Contact forces on a line: energy bounds for AABBC with masses 1 : 4 : 1

Particles on a continuous line, at zero total momentum, have H = Σpᵢ²/2mᵢ − Σgᵢⱼ δ(xᵢ − xⱼ), with ħ = 1, masses m_A = 1, m_B = 4 and m_C = 1, and couplings g_AA = 0, g_AB = 2, g_AC = 1, g_BB = 3 and g_BC = 1. Like particles are bosons. Bound the bottom E of the spectrum of AABBC, and test its stability.

Bounds given as decimals are rounded outwards (lower ones down, upper ones up), and decimal values of ε down. Percentages come from the printed numbers.

Pairs. If the kinetic energy is shared out as Σaᵢⱼpᵢⱼ², with pᵢⱼ conjugate to xᵢ − xⱼ, each attractive pair contributes at least −g²/4a. With μ the reduced mass, the naive a = 1/(8μ) drops the pairs' overall motion, and Hall and Post's a = (mᵢ + mⱼ)/(2μΣm) does not. Their optimized version also mixes spectators' momenta into each pᵢⱼ (particles are numbered alphabetically). Percentages are gaps to the best upper bound, relative to its size.
The attractive pairs AB, AC, BB and BC get a = (5/32, 1/4, 1/16, 5/32) and E ≥ 4 × (−32/5) + 2 × (−1) − 36 + 2 × (−8/5) = −334/5 (169%), or a = (25/88, 2/11, 2/11, 25/88) and E ≥ 4 × (−88/25) + 2 × (−11/8) − 99/8 + 2 × (−22/25) ≥ −30.97 (25%). With p₁₃ = (p₁ − p₃)/2 − (25/66)p₂ − (41/110)p₄ − (101/330)p₅, p₁₅ = (p₁ − p₅)/2 + (4/37)p₂ + (26/185)(p₃ + p₄), p₃₄ = (p₃ − p₄)/2 and p₃₅ = (p₃ − p₅)/2 + (205/538)(p₁ + p₂) + (227/538)p₄, the shares can be a = (0.30193, 0.21888, 0.22804, 0.19620), rounded down, and E ≥ −27.95 (13%).

Orderings. Cut space into the orderings of the particles, and split each contact's g into shares y and y′ for the two orderings that meet there. In one ordering, give the particles numbers u that step up by y from left to right. Completing the squares |∂ᵢΨ + 2mᵢuᵢΨ|², with Σmu shifted to 0, absorbs those shares and leaves the energy ε = −2[Σmu² − (Σmu)²/Σm], so E ≥ min ε. One choice is y = g/2. Another is Barta's, 2mᵢuᵢ = −∂ᵢ ln ψ for ψ = exp(−Σκᵢⱼ|xᵢ − xⱼ|) with κ = μg, and then ε is ψ's local energy. Mirror images are counted together.
Here κ = 0 (AA), 8/5 (AB), 1/2 (AC), 6 (BB) and 4/5 (BC).
ordering | ε for y = g/2 | 2mu from ψ | its ε
AABBC | −258/11 | −37/10, −37/10, −18/5, 42/5, 13/5 | −27.51
AABCB | −125/11 | −37/10, −37/10, −18/5, 1, 10 | −28.31
AACBB | −223/11 | −37/10, −37/10, −3/5, −2, 10 | −26.87
ABABC | −313/11 | −37/10, −34/5, −1/2, 42/5, 13/5 | −499/20
ABACB | −265/11 | −37/10, −34/5, −1/2, 1, 10 | −103/4
ABBAC | −335/11 | −37/10, −34/5, 26/5, 27/10, 13/5 | −23.03
ABBCA | −265/11 | −37/10, −34/5, 26/5, 8/5, 37/10 | −24.13
ABCAB | −257/11 | −37/10, −34/5, 0, 1/2, 10 | −101/4
ABCBA | −13 | −37/10, −34/5, 0, 34/5, 37/10 | −101/4
ACABB | −353/11 | −37/10, −8/5, −27/10, −2, 10 | −24.77
ACBAB | −289/11 | −37/10, −8/5, −26/5, 1/2, 10 | −24.13
BAABC | −221/11 | −10, −1/2, −1/2, 42/5, 13/5 | −499/20
BAACB | −181/11 | −10, −1/2, −1/2, 1, 10 | −103/4
BABAC | −361/11 | −10, −1/2, 26/5, 27/10, 13/5 | −23.03
BACAB | −37 | −10, −1/2, 0, 1/2, 10 | −101/4
BBAAC | −279/11 | −10, 2, 27/10, 27/10, 13/5 | −23.67
Halving is limited by BACAB, where u = (0, 1, 3/2, 2, 3) and E ≥ −2[173/4 − (33/2)²/11] = −37 (49%). Barta's choice is limited by AABCB, and gives E ≥ −28.31 (14%).

Best shares. Maximizing min ε, with y + y′ ≥ g at each contact, is a convex problem, whose solution is rounded here. The last column compares its multipliers with the orderings' probabilities in the best one-term trial state shown below, each rounded so that they add up to 1.
ordering | y | ε | probability
AABBC | 0, 1.21, 1.5, 0.251 | −24.83 | 0.143 / 0.126
AABCB | 0, 1.269, 0.875, 0.749 | −24.83 | 0.038 / 0.033
AACBB | 0, 1.324, 0.125, 1.5 | −24.82 | 0.051 / 0.045
ABABC | 0.925, 0.79, 1.122, 0.306 | −24.83 | 0.090 / 0.089
ABACB | 0.964, 0.731, 0.644, 0.694 | −24.83 | 0.025 / 0.023
ABBAC | 0.978, 1.5, 0.878, −0.056 | −24.83 | 0.168 / 0.184
ABBCA | 1.047, 1.5, 0.178, 1.056 | −24.83 | 0.128 / 0.129
ABCAB | 1.003, 0.77, 0.356, 0.95 | −24.84 | 0.025 / 0.024
ABCBA | 1.05, 0.822, 0.822, 1.05 | −24.83 | 0.034 / 0.033
ACABB | 0.871, −0.324, 1.033, 1.5 | −24.83 | 0.064 / 0.063
ACBAB | 0.961, 0.23, 0.967, 0.953 | −24.82 | 0.048 / 0.048
BAABC | 1.075, 0, 1.203, 0.341 | −24.83 | 0.032 / 0.033
BAACB | 1.036, 0, 0.757, 0.659 | −24.84 | 0.009 / 0.009
BABAC | 1.022, 0.89, 0.797, 0.039 | −24.83 | 0.061 / 0.068
BACAB | 0.997, 0.243, 0.243, 0.997 | −24.84 | 0.005 / 0.004
BBAAC | 1.5, 1.11, 0, 0.129 | −24.83 | 0.079 / 0.089
So E ≥ −24.84, and with six decimals in y, E ≥ −24.825 (0.093%, 0.1 s).

Upper bounds. The state exp(−Σ c × gap between neighbours) is continuous if each rate c depends only on the two groups that the gap separates, and an ordering then has weight Π1/c, as does its mirror image.
Barta's ψ has c = 37/10 (A|ABBC), 10 (B|AABC), 13/5 (C|AABB), 37/5 (AA|BBC), 21/2 (AB|ABC), 53/10 (AC|ABB), 8 (BB|AAC) and 11 (BC|AAB), and the weighted mean of its unrounded ε gives E ≤ −24.75. A sum of six such terms gives −24.802 (9.3 s).

Result. The same method bounds the fragments, whose energies are the break-up thresholds. For the whole cluster, −24.825 ≤ E ≤ −24.802. The thresholds obey E(AABB) ≥ −20.499, E(ABBC) ≥ −17.570, E(ABB) + E(AC) ≥ −14.955 and E(BBC) + E(AA) ≥ −10.563, and the rest are no lower than the last, so AABBC is stable by at least 4.3.